Six particles with a logarithmic potential in one dimension: the lowest level of each permutation symmetry

Six particles of equal mass move in the one-dimensional continuum at zero total momentum, with H = Σpᵢ²/2m + Σv(rᵢⱼ) over 15 pairs and v(r) = ln r. Units are ħ = m = 1. Functions of their positions are sorted by Young diagrams, from the symmetric [6] to the antisymmetric [1,1,1,1,1,1]. Bound the bottom E of the spectrum for each diagram. Which orderings follow?

Bounds and ranges are rounded outwards (lower ends down, upper ends up). Gaps come from the printed numbers.

Pairs. At zero total momentum H is the sum over pairs of ap² + v with a = 2/6 (Hall–Post), so an even pair is above that operator's lowest even level, and an odd pair above its lowest odd one. These are at least −1.080 and 0.495. On average, even pairs outnumber odd ones by the diagram's content, Σ(column − row).
Stars. H is also half the sum, over each choice of a central particle, of the others moving independently around it in ap² + v with a = 1/5 (Lévy-Leblond). They must fill its levels as if each column of the diagram were one kind of fermion. Let Fₙ be the sum of the lowest n, and F′ₙ the same for particles that must vanish at the centre, which see each odd level twice. A column of length n then contributes [(6 − n)Fₙ + nF′ₙ₋₁]/2. The lowest states are at or above −1.335, 0.239, 0.653, 1.042, 1.257 and 1.484.
diagram | content | even, odd pairs | pairs: E ≥ | star sum | stars: E ≥
[6] | 15 | 15, 0 | −16.20 | 15 F₁ | −20.03
[5,1] | 9 | 12, 3 | −11.48 | 2 F₂ + F′₁ + 10 F₁ | −15.31
[4,2] | 5 | 10, 5 | −8.33 | 4 F₂ + 2 F′₁ + 5 F₁ | −10.59
[4,1,1] | 3 | 9, 6 | −6.75 | 1.5 F₃ + 1.5 F′₂ + 7.5 F₁ | −9.96
[3,3] | 3 | 9, 6 | −6.75 | 6 F₂ + 3 F′₁ | −5.86
[3,2,1] | 0 | 7.5, 7.5 | −4.39 | 1.5 F₃ + 1.5 F′₂ + 2 F₂ + F′₁ + 2.5 F₁ | −5.24
[3,1,1,1] | −3 | 6, 9 | −2.03 | F₄ + 2 F′₃ + 5 F₁ | −3.04
[2,2,2] | −3 | 6, 9 | −2.03 | 3 F₃ + 3 F′₂ | 0.10
[2,2,1,1] | −5 | 5, 10 | −0.45 | F₄ + 2 F′₃ + 2 F₂ + F′₁ | 1.68
[2,1,1,1,1] | −9 | 3, 12 | 2.70 | 0.5 F₅ + 2.5 F′₄ + 2.5 F₁ | 3.99
[1,1,1,1,1,1] | −15 | 0, 15 | 7.42 | 3 F′₅ | 12.13
Stars beat pairs for [3,3], [2,2,2], [2,2,1,1], [2,1,1,1,1] and [1,1,1,1,1,1].

Upper bounds come from one determinant for each column, a product that has exactly that symmetry because the columns fill nested sets of oscillator orbitals, the lowest being exp(−r²/2s). With Q quanta, their internal kinetic energy is (Q + 2.5)/2s, and their potential energy is a sum of Talmi integrals Iₖ, the means of v in the densities r²ᵏ exp(−r²/2s). As v is concave in r², any tangent α + λr² lies above it, and that solvable problem bounds E from the same side (envelope theory). The gap to the best lower bound is relative to the trial state's kinetic energy.
diagram | Q | ⟨V⟩ | s | E ≤ | envelope: E ≤ | gap
[6] | 0 | 15I₀ | 0.167 | −15.46 | −5.93 | 9.9%
[5,1] | 1 | 12I₀ + 3I₁ | 0.233 | −9.94 | −0.89 | 21%
[4,2] | 2 | (39/4)I₀ + (9/2)I₁ + (3/4)I₂ | 0.3 | −5.55 | 2.88 | 37%
[4,1,1] | 3 | (69/8)I₀ + (45/8)I₁ − (9/8)I₂ + (15/8)I₃ | 0.367 | −2.55 | 5.89 | 56%
[3,3] | 3 | (33/4)I₀ + (9/2)I₁ + (9/4)I₂ | 0.367 | −2.05 | 5.89 | 51%
[3,2,1] | 4 | (111/16)I₀ + (111/16)I₁ − (27/16)I₂ + (45/16)I₃ | 0.433 | 0.71 | 8.40 | 68%
[3,1,1,1] | 6 | (43/8)I₀ + (595/64)I₁ − (141/16)I₂ + (485/32)I₃ − (175/16)I₄ + (315/64)I₅ | 0.567 | 4.97 | 12.42 | 93%
[2,2,2] | 6 | (321/64)I₀ + (129/16)I₁ − (81/32)I₂ + (45/16)I₃ + (105/64)I₄ | 0.567 | 5.47 | 12.42 | 72%
[2,2,1,1] | 7 | (135/32)I₀ + (651/64)I₁ − 9I₂ + (465/32)I₃ − (315/32)I₄ + (315/64)I₅ | 0.633 | 7.30 | 14.09 | 75%
[2,1,1,1,1] | 10 | a sum up to I₇ | 0.833 | 11.94 | 18.21 | 106%
[1,1,1,1,1,1] | 15 | a sum up to I₉ | 1.17 | 18.11 | 23.26 | 80%

What follows. The bounds order 42 of the 55 pairs of diagrams, through chains of these steps: [6] is below [5,1]; [5,1] is below [4,2], [4,1,1] and [3,3]; [4,2] is below [3,2,1], [3,1,1,1] and [2,2,2]; [4,1,1] and [3,3] are below [3,1,1,1], [2,2,2], [2,2,1,1] and [2,1,1,1,1]; [3,2,1] is below [2,2,1,1] and [2,1,1,1,1]; [3,1,1,1], [2,2,2], [2,2,1,1] and [2,1,1,1,1] are below [1,1,1,1,1,1]. The step from [6] to [5,1] costs between 3.9 and 6.3.